Effective mass along ∇z from the ground state's density, in a tetragonal lattice with space group P4₃22

In the infinite continuum, H = −∇² + (∇²√ρ)/√ρ has ground state √ρ, where

ρ = 1 + 0.25 C₁ + 0.25 C₂
C₁ = cos x + cos y
C₂ = sin x sin z + sin y cos z

The coordinates are the phases of the reciprocal basis vectors, in which ∇² = ∂x² + ∂y² + 0.75∂z². For small k along ∇z the lowest band is φ|k|². Bound φ = m/m*, which is also a mean-field condensate's superfluid fraction at this density.

Bounds are rounded outwards (lower ones down, upper ones up). Percentages come from the printed numbers.

For periodic u, the state √ρ exp(iκ(z + u)) has energy κ²J, where J = ⟨ρ|∇(z + u)|²⟩ is a mean over the cell. The best u is exact to order κ², so φ = min J/0.75. Subdividing the cell proves 0.38 ≤ ρ ≤ 1.62, so φ ≥ 0.38. By Cauchy–Schwarz, any conserved current also gives a lower bound. A uniform one gives φ ≥ 1/⟨1/ρ⟩ ≥ 0.89, and straight streamlines (Leggett) the mean of each line's harmonic mean, φ ≥ 0.96. At fixed z, ρ averages to 1, so no u(z) improves on φ ≤ 1.

Any u has a residual r = ∇·ρ∇(z + u), and correcting it would lower J by exactly ⟨r (−∇·ρ∇)⁻¹ r⟩. Replacing ρ there by its extremes puts the minimum between J − R/0.38 and J − R/1.62, where R = ⟨r (−∇²)⁻¹ r⟩. These five waves are needed, with −∇²f = tf:

wave | t | mean square
f₁ = sin x cos z − sin y sin z | 1.75 | 1/2
f₂ = cos x sin y sin z − sin x cos y cos z | 2.75 | 1/4
f₃ = sin 2x cos z − sin 2y sin z | 4.75 | 1/2
f₄ = sin x sin y cos 2z | 5 | 1/8
f₅ = cos 2x sin 2z − cos 2y sin 2z | 7 | 1/2

∇z·∇C₁ = 0 and ∇z·∇C₂ = 0.75 f₁. So u = 0 has r = 0.1875 f₁ and R = 0.1875²×(1/2)/1.75 ≈ 0.01004, giving 0.964 ≤ φ ≤ 0.992. Next vary u in f₁.

−∇·(C₁∇f₁) = −(7/4) f₂ + (11/8) f₃
−∇·(C₂∇f₁) = (5/2) f₄ − (7/8) f₅

With coefficient c₁, J = 0.75 − 0.1875 c₁ + 0.875 c₁². Near its minimum, u = 0.11 f₁ has J ≈ 0.73996 and
r = −0.005 f₁ + 0.048125 f₂ − 0.0378125 f₃ − 0.06875 f₄ + 0.0240625 f₅.
Then R ≈ 0.000528 (its largest parts being 40% from f₂, 29% from f₃ and 22% from f₄), so 0.9847 ≤ φ ≤ 0.9862. The best u has the symmetry of ∇z·∇ρ, and all such waves up to a cutoff give:

symmetrized waves in u | J/0.75 ≤ | φ ≥ | φ ≤ | width/(1 − φ) | time
1 with t ≤ 1.75 | 0.9867 | 0.9848 | 0.9863 | 11% | 5 ms
3 with t ≤ 4 | 0.98634 | 0.98522 | 0.98608 | 6.1% | 1 ms
8 with t ≤ 5.75 | 0.98596 | 0.98571 | 0.98590 | 1.3% | 0.9 ms
19 with t ≤ 10.75 | 0.985859 | 0.985831 | 0.985853 | 0.16% | 1 ms
42 with t ≤ 17 | 0.9858465 | 0.9858450 | 0.9858461 | 0.0078% | 6 ms
95 with t ≤ 29 | 0.98584578 | 0.98584572 | 0.98584577 | 0.00035% | 2 ms

So 1.01435744 ≤ m*/m ≤ 1.01435751. Second order in ρ − 1 gives 1 − 0.01004/0.75, which is provably too high, by about 5.4% of 1 − φ. Along ∇x, φ lies in [0.9575, 0.9576], so that direction is heavier.

Changing the modulation gives:

ρ | second order | certified φ
1 + 0.125 C₁ + 0.125 C₂ | 0.9967 | [0.9966, 0.9967]
1 + 0.25 C₂ | 0.9866 | [0.9863, 0.9864]
1 + 0.25 C₁ | 1 | 1